Temple's bound with a proved gap for a 16-site piece of the square lattice in the Hubbard model

The sites, with one orbital each, lie on a square grid:

 1   2   3       4
 5       6   7   8
 9  10  11  12  13
14  15  16

The 20 nearest-neighbour bonds are 1–2–3, 6–7–8, 9–10–11–12–13, 14–15–16, 1–5, 3–6, 4–8, 5–9, 6–11, 7–12, 8–13, 9–14, 10–15 and 11–16. The Hamiltonian is H = −t Σ hᵢⱼ + U Σ nᵢ↑nᵢ↓, where hᵢⱼ = Σσ (c†ᵢσ cⱼσ + h.c.) hops along a bond. Here t = 1 and U = 6, so energies are in units of t.

With four electrons and total spin 0, this finite lattice model has 5,440 multiplets, with energies E₀ ≤ E₁ ≤ …. We bound E₀ from both sides, using only products of the Hamiltonian with vectors.

Bounds are rounded outwards: lower ones (including Temple's ρ) down, and upper ones (the mean energies) up. Differences and percentages come from the printed numbers.

Temple's inequality says that a state with mean energy m and variance σ² gives E₀ ≥ m − σ²/(ρ − m), provided that m < ρ ≤ E₁. It follows from ⟨(H − E₀)(H − ρ)⟩ ≥ 0. A Ritz value for E₁ is an upper bound, so it can't serve as ρ. But the repulsion is positive, so no level Eⱼ falls as U grows, and at U = 0 all are known. The one-electron levels are ±2.8011, ±2.2697, ±1.7402, ±1.5491, ±0.8807, ±0.7615, ±0.4194 and ±0.2075. Listing their occupations from the lowest up, the free singlets begin:

level | occupations | energy
E₀ | 22 | −10.1416
E₁ | 211 | −9.6121
E₂ | 2101 | −9.4210
E₃ | 202 | −9.0826
E₄ | 121 | −9.0807
E₅ | 2011 | −8.8915

The free E₁ gives ρ = −9.613, but at U = 6 the best trial state has m = −9.1834418, which is above it. So start from E₃ ≥ −9.083 and raise U in steps, with the start and the steps planned from the numerical low spectrum up to the final U. Eⱼ ≥ x means that at most j levels lie below x, so finding i of them in a window under x leaves at most j − i below the window, there and at all larger U. Residuals verify each value to 10⁻⁴ (0.05 s in all, without the planning).

U | known | eigenvalues found below that | conclusion
1.1 | E₃ ≥ −9.083 | −9.0929 | E₂ ≥ −9.093
3.7 | E₂ ≥ −9.093 | −9.1033 | E₁ ≥ −9.104

So ρ = −9.104 is valid at U = 6, whereas such a chain from E₂ is estimated to end near −9.43. The trial states are Lanczos vectors grown from the free ground singlet, which has Σ⟨nᵢ↑nᵢ↓⟩ = 0.0002 + 0.00003 + 0.0007 + 0.0008 + 0.0027 + 0.0201 + 0.0507 + 0.0262 + 0.0350 + 0.0480 + 0.0425 + 0.0376 + 0.0128 + 0.0177 + 0.0403 + 0.0087 ≈ 0.3440, and so m ≈ −10.1416 + 6×0.3440. The tridiagonal matrix begins with −8.08, 1.79, 6.12, 4.27, 2.17 on its diagonal and 3.15, 3.98, 8.36, 4.89 beside it. Lehmann's bound is Temple's for the vector of the same Krylov space that makes it highest. Widths are shares of the 1.11 that m gains in all.

Lanczos steps | m ≥ E₀ | σ² | ρ − m | Temple | width | Lehmann | width
0 | −8.077 | 9.90 | −1.027 | no bound | – | no bound | –
1 | −8.995 | 1.24 | −0.109 | no bound | – | no bound | –
2 | −9.083 | 0.441 | −0.021 | no bound | – | no bound | –
3 | −9.13578 | 0.145 | 0.03178 | −13.7 | 411% | −12.8 | 330%
4 | −9.15268 | 0.0884 | 0.04868 | −10.97 | 164% | −10.21 | 95%
6 | −9.171 | 0.0282 | 0.067 | −9.60 | 39% | −9.37 | 18%
8 | −9.1779 | 0.0113 | 0.0739 | −9.34 | 15% | −9.240 | 5.6%
10 | −9.180 | 0.00467 | 0.076 | −9.242 | 5.6% | −9.204 | 2.2%
12 | −9.1816 | 0.00233 | 0.0776 | −9.212 | 2.7% | −9.1914 | 0.88%
15 | −9.1826 | 0.00146 | 0.0786 | −9.202 | 1.7% | −9.1865 | 0.35%
20 | −9.18337 | 0.000307 | 0.07937 | −9.1873 | 0.35% | −9.18432 | 0.086%
25 | −9.1834418 | 0.00000735 | 0.0794418 | −9.183535 | 0.0084% | −9.183489 | 0.0043%

Taking E₀ ≈ −9.1834418, after eight steps the upper bound is off by 0.0055 and Temple's by 0.16. The inequality allows the admixed states to sit at ρ, 0.0794 above E₀, while their typical excitation energy σ²/(m − E₀) is 0.0113/0.0055 ≈ 2.1. The numerical E₁ ≈ −8.967 in place of ρ would narrow Temple's last bracket by a factor of 2.72. Temple's last bound is −9.183535, and Lehmann's best gives −9.183489 ≤ E₀ ≤ −9.1834418. This singlet is nondegenerate, with the next at least 0.0794418 higher.